The order of the low levels of HeH₄⁴⁺ (regular pentagon, R = 2 bohr)

Two electrons move in the continuum around fixed nuclei: He, H(1), H(2), H(3) and H(4) go round a regular pentagon of side R, where R = 2. In atomic units Ĥ = h₁ + h₂ + 1/r₁₂, with h = −∇²/2 − 2/r_He − 1/r_H(1) − 1/r_H(2) − 1/r_H(3) − 1/r_H(4). Energies omit the nuclear repulsion, 3·1/2 + 2·2/2 + 3·1/3.236 + 2·2/3.236 ≈ 5.663. The point group is C2v, with He at (0, 0, 1.42), H(1) at (0, 1.62, 0.24) and H(2) at (0, 1.00, −1.66) and the others placed by symmetry. Levels are numbered 1¹A₁, 2¹A₁, … in each sector. How much of their order can be proved?

Bounds are rounded outwards (lower ones down, upper ones up). Gaps come from the printed numbers.

The states of h below −0.96 are counted by the eigenvalues above 1 of its Birman–Schwinger kernel. Expanding that in 1925 Sturmians, with a bound on the rest, shows that eigenvalue number 24 is at most 0.976, so there are only 23: 10×a₁ + 6×b₂ + 5×b₁ + 2×a₂. Gaussian orbitals |i⟩ approximate those, and 2×b₁ + a₂ + 3×a₁ + 2×b₂ more allow for correlation. Bounds on their residuals prove h ≥ Σ eᵢ|i⟩⟨i| − 0.96(1 − P), where P projects on all 31. These are the main ones used below, with their radius about the centre of charge, their mean inverse distance from each kind of centre (which shows where they sit) and their e:

orbital | √⟨r²⟩ | ⟨1/r_He⟩ | ⟨1/r_H(1)⟩ | ⟨1/r_H(2)⟩ | e
1a₁ | 1.55 | 1.92 | 0.53 | 0.33 | −3.659
2a₁ | 1.78 | 0.57 | 0.56 | 0.69 | −2.717
1b₂ | 1.91 | 0.51 | 0.77 | 0.47 | −2.510
3a₁ | 2.13 | 0.54 | 0.61 | 0.64 | −2.138
1b₁ | 2.1 | 0.57 | 0.46 | 0.37 | −1.976
2b₂ | 2.3 | 0.43 | 0.46 | 0.72 | −1.914
4a₁ | 2.5 | 0.55 | 0.49 | 0.38 | −1.762

Without repulsion a configuration has its bare energy, the sum of its e. A state with an electron outside P is only known to lie above −3.659 − 0.96 = −4.619, a ceiling on every bound from these orbitals. Bazley's projection restores part of the repulsion: by Cauchy–Schwarz, 1/r₁₂ is at least the operator that is (Q r₁₂ Q)⁻¹ on a set Q of configurations and 0 elsewhere, so that replacement lowers every level. Here Q holds all 961 products, and the true Ĥ in the same space gives upper bounds (60 s). Each gap is relative to the level's distance below the one-electron ion at −3.657.

level | leading configuration (uncertified) | its bare energy | lower | upper | gap
1¹A₁ | (1a₁)² 82% | −3.659 − 3.659 = −7.318 | −6.374 | −6.310 | 2.4%
1³A₁ | 1a₁ 2a₁ 97% | −3.659 − 2.717 = −6.376 | −5.968 | −5.959 | 0.39%
2¹A₁ | 1a₁ 2a₁ 73% | −3.659 − 2.717 = −6.376 | −5.869 | −5.829 | 1.8%
1³B₂ | 1a₁ 1b₂ 97% | −3.659 − 2.510 = −6.169 | −5.720 | −5.705 | 0.73%
1¹B₂ | 1a₁ 1b₂ 93% | −3.659 − 2.510 = −6.169 | −5.680 | −5.658 | 1.1%
2³A₁ | 1a₁ 3a₁ 96% | −3.659 − 2.138 = −5.797 | −5.380 | −5.363 | 1.0%
3¹A₁ | 1a₁ 3a₁ 79% | −3.659 − 2.138 = −5.797 | −5.304 | −5.250 | 3.4%
2³B₂ | 1a₁ 2b₂ 94% | −3.659 − 1.914 = −5.573 | −5.193 | −5.179 | 0.92%
1³B₁ | 1a₁ 1b₁ 92% | −3.659 − 1.976 = −5.635 | −5.175 | −5.164 | 0.73%
2¹B₂ | 1a₁ 2b₂ 89% | −3.659 − 1.914 = −5.573 | −5.163 | −5.140 | 1.6%
1¹B₁ | 1a₁ 1b₁ 85% | −3.659 − 1.976 = −5.635 | −5.140 | −5.125 | 1.0%
3³A₁ | 1a₁ 4a₁ 91% | −3.659 − 1.762 = −5.421 | −4.983 | −4.968 | 1.1%
4¹A₁ | 1a₁ 4a₁ 78% | −3.659 − 1.762 = −5.421 | −4.948 | −4.922 | 2.1%
5¹A₁ | (2a₁)² 84% | −2.717 − 2.717 = −5.434 | −4.925 | −4.901 | 1.9%
3³B₂ | 2a₁ 1b₂ 98% | −2.717 − 2.510 = −5.227 | −4.846 | −4.832 | 1.2%

The same calculation puts every other level at −4.807 or above, so exactly 8·1 + 7·3 = 29 states lie lower, counting each level's spin and spatial degeneracy. The proved order is 1¹A₁ < 1³A₁ < 2¹A₁ < 1³B₂ < 1¹B₂ < 2³A₁ < 3¹A₁ < 2³B₂ < 1³B₁ < {2¹B₂, 1¹B₁} < 3³A₁ < {4¹A₁, 5¹A₁} < 3³B₂, with overlapping enclosures in braces. Repulsion puts 2³B₂ below 1¹B₁, although 1a₁ 2b₂ starts 0.062 above 1a₁ 1b₁.

Separate Temple–Lehmann bounds with correlated Gaussians narrow 1¹A₁ to [−6.317037, −6.316921], 1³A₁ to [−5.960362, −5.960249] and 1³B₂ to [−5.707496, −5.707319].

Where one configuration makes up at least half of both a triplet and a singlet of the same symmetry, the best of these enclosures test Hund's rule. The means are those of the pure configuration in each spin:

configuration | levels | ⟨r₁₂⟩ | ⟨1/r₁₂⟩ | singlet − triplet | lower level
1a₁ 2a₁ | 1³A₁, 2¹A₁ | 2.60, 2.41 | 0.436, 0.571 | [0.091249, 0.131362] | triplet
1a₁ 1b₂ | 1³B₂, 1¹B₂ | 2.36, 2.18 | 0.483, 0.567 | [0.027319, 0.049496] | triplet
1a₁ 3a₁ | 2³A₁, 3¹A₁ | 2.72, 2.65 | 0.434, 0.530 | [0.059, 0.130] | triplet
1a₁ 2b₂ | 2³B₂, 2¹B₂ | 2.94, 2.87 | 0.402, 0.452 | [0.016, 0.053] | triplet
1a₁ 1b₁ | 1³B₁, 1¹B₁ | 2.30, 2.13 | 0.511, 0.603 | [0.024, 0.050] | triplet
1a₁ 4a₁ | 3³A₁, 4¹A₁ | 2.48, 2.37 | 0.488, 0.577 | [0.020, 0.061] | triplet